A parabolic quantum dot with Dresselhaus coupling in a magnetic field

An electron in the continuum plane has H = ½π² + 2r² + 0.75(σ_xπ_x − σ_yπ_y) − 0.1σ_z, with π = p + 1.5(−y, x) for a field B = 3, Pauli matrices σ and ħ = m = e = 1. Enclose E, the lowest level with J = L_z − σ_z/2 = −1/2.

Bounds, including intermediate ones, are rounded outwards (lower ones down, upper ones up). Relative gaps and percentages come from the printed numbers.

The Fock–Darwin frequencies are Ω = √(4 + 2.25) = 2.5 and Ω ± B/2 = 4 and 1. With n₊ and n₋ circular quanta, L_z = n₊ − n₋ and the energy is 2.5 + 4n₊ + n₋ − 0.1σ_z. The coupling raises n₊ while turning ↓ to ↑, with the squared element (0.75·4)²(n₊ + 1)/2.5 = 3.6(n₊ + 1), and raises n₋ while turning ↑ to ↓, with 0.225(n₋ + 1). The sector is a chain with energies aᵢ and bonds bᵢ from i to i + 1:
i | n₊, n₋, spin | aᵢ | bᵢ²
0 | 0, 0, ↑ | 2.4 | 0.225
1 | 0, 1, ↓ | 3.6 | 3.6
2 | 1, 1, ↑ | 7.4 | 0.45
3 | 1, 2, ↓ | 8.6 | 7.2
4 | 2, 2, ↑ | 12.4 | 0.675
5 | 2, 3, ↓ | 13.6 | 10.8
6 | 3, 3, ↑ | 17.4 | 0.9
7 | 3, 4, ↓ | 18.6 | 14.4

Read as a gauge field, the coupling costs 0.5625, and the diamagnetic inequality gives H ≥ 2 − 0.5625 − 0.1 = 1.3375. Completing a square on each mode instead leaves 2.5 + 0.1 − 0.9 for ↓ and 2.5 − 0.1 − 0.225 for ↑, so H ≥ 1.7.

Cutting the chain gives upper bounds. For lower bounds, Cauchy–Schwarz trades each bond b of the tail for shifts −w and −b²/w of its two sites. If the tail then stays above ε, there are at most as many levels below ε as negative pivots dᵢ = aᵢ − ε − bᵢ²/dᵢ₊₁.

Keep 3 sites, with w alternating between 0.079 and 0.72 from b₂ on. Site 3 becomes 8.6 − 0.72 − 0.45/0.079 ≥ 2.1837, and site 4 becomes 12.4 − 0.079 − 7.2/0.72 ≥ 2.3210. Every two sites these rise by 2.2 and 0. At ε = 2.1160:
  d₂ = 5.284 − 0.079 ≈ 5.205
  d₁ = 1.484 − 3.6/5.205 ≈ 0.792357
  d₀ = 0.284 − 0.225/0.792357 ≈ 0.000037
With no negative pivots, E ≥ 2.1160. The plain cut at ε = 2.1187 has
  d₂ = 5.2813
  d₁ = 1.4813 − 3.6/5.2813 ≈ 0.79965
  d₀ = 0.2813 − 0.225/0.79965 ≈ −0.000073
With one negative pivot, E ≤ 2.1187.

Keep 6 sites, with w alternating between 0.72 and 0.058 from b₅ on. Site 6 becomes 17.4 − 0.058 − 10.8/0.72 ≥ 2.34200000, and site 7 becomes 18.6 − 0.72 − 0.9/0.058 ≥ 2.36275862. Every two sites these rise by 0 and 1.1. At ε = 2.11606503:
  d₅ = 11.48393497 − 0.72 ≈ 10.763935
  d₄ = 10.28393497 − 0.675/10.763935 ≈ 10.22122556
  d₃ = 6.48393497 − 7.2/10.22122556 ≈ 5.77951846
  d₂ = 5.28393497 − 0.45/5.77951846 ≈ 5.206073812
  d₁ = 1.48393497 − 3.6/5.206073812 ≈ 0.7924349779
  d₀ = 0.28393497 − 0.225/0.7924349779 ≈ 0.0000000021
With no negative pivots, E ≥ 2.11606503. The plain cut at ε = 2.11606516 has
  d₅ = 11.48393484
  d₄ = 10.28393484 − 0.675/11.484 ≈ 10.22516
  d₃ = 6.48393484 − 7.2/10.22516 ≈ 5.779789
  d₂ = 5.28393484 − 0.45/5.779789 ≈ 5.20607733
  d₁ = 1.48393484 − 3.6/5.20607733 ≈ 0.792435315
  d₀ = 0.28393484 − 0.225/0.792435315 ≈ −0.0000000071
With one negative pivot, E ≤ 2.11606516.

In exact arithmetic, with gaps relative to the oscillator energy 2.5:
sites | first w | lower | upper | relative gap | seconds
1 | 0.3 | 2.09 | 2.41 | 0.13 | 0.04
2 | 0.72 | 2.10 | 2.24 | 0.056 | 0.04
3 | 0.079 | 2.1160 | 2.1187 | 0.0011 | 0.05
4 | 0.72 | 2.11605 | 2.11636 | 1.2e-4 | 0.05
5 | 0.063 | 2.1160650 | 2.1160670 | 8.0e-7 | 0.04
6 | 0.72 | 2.11606503 | 2.11606516 | 5.2e-8 | 0.03

The eigenstate's weights on sites 0 to 5 are about 0.7109, 0.2548, 0.0338, 4.6e-4, 3.1e-5 and 1.8e-7 (uncertified). The unrounded weights of all sites give ⟨σ_z⟩ ≈ 0.490. Second-order perturbation theory from site 0 gives 2.4 − 0.225/1.2 ≈ 2.2125, which is above the best upper bound by 3.9% of 2.5.

The lowest level at six values of J:
J | without the coupling | lower | upper
3/2 | 6.6 | 5.20319 | 5.20320
1/2 | 2.6 | 1.80827 | 1.80828
−1/2 | 2.4 | 2.11606 | 2.11607
−3/2 | 3.4 | 2.94258 | 2.94259
−5/2 | 4.4 | 3.80490 | 3.80491
−7/2 | 5.4 | 4.68701 | 4.68702
Of these, J = 1/2 is the lowest. Any other J has n₊ ≥ 2 or n₋ ≥ 4, so its quanta carry at least 4. Completing squares with a share 0.45 of that energy absorbs the coupling, and leaves at least 2.5 + 0.55·4 + min(0.1 − 0.9/0.45, −0.1 − 0.225/0.45) ≥ 2.800, so J = 1/2 is the ground state.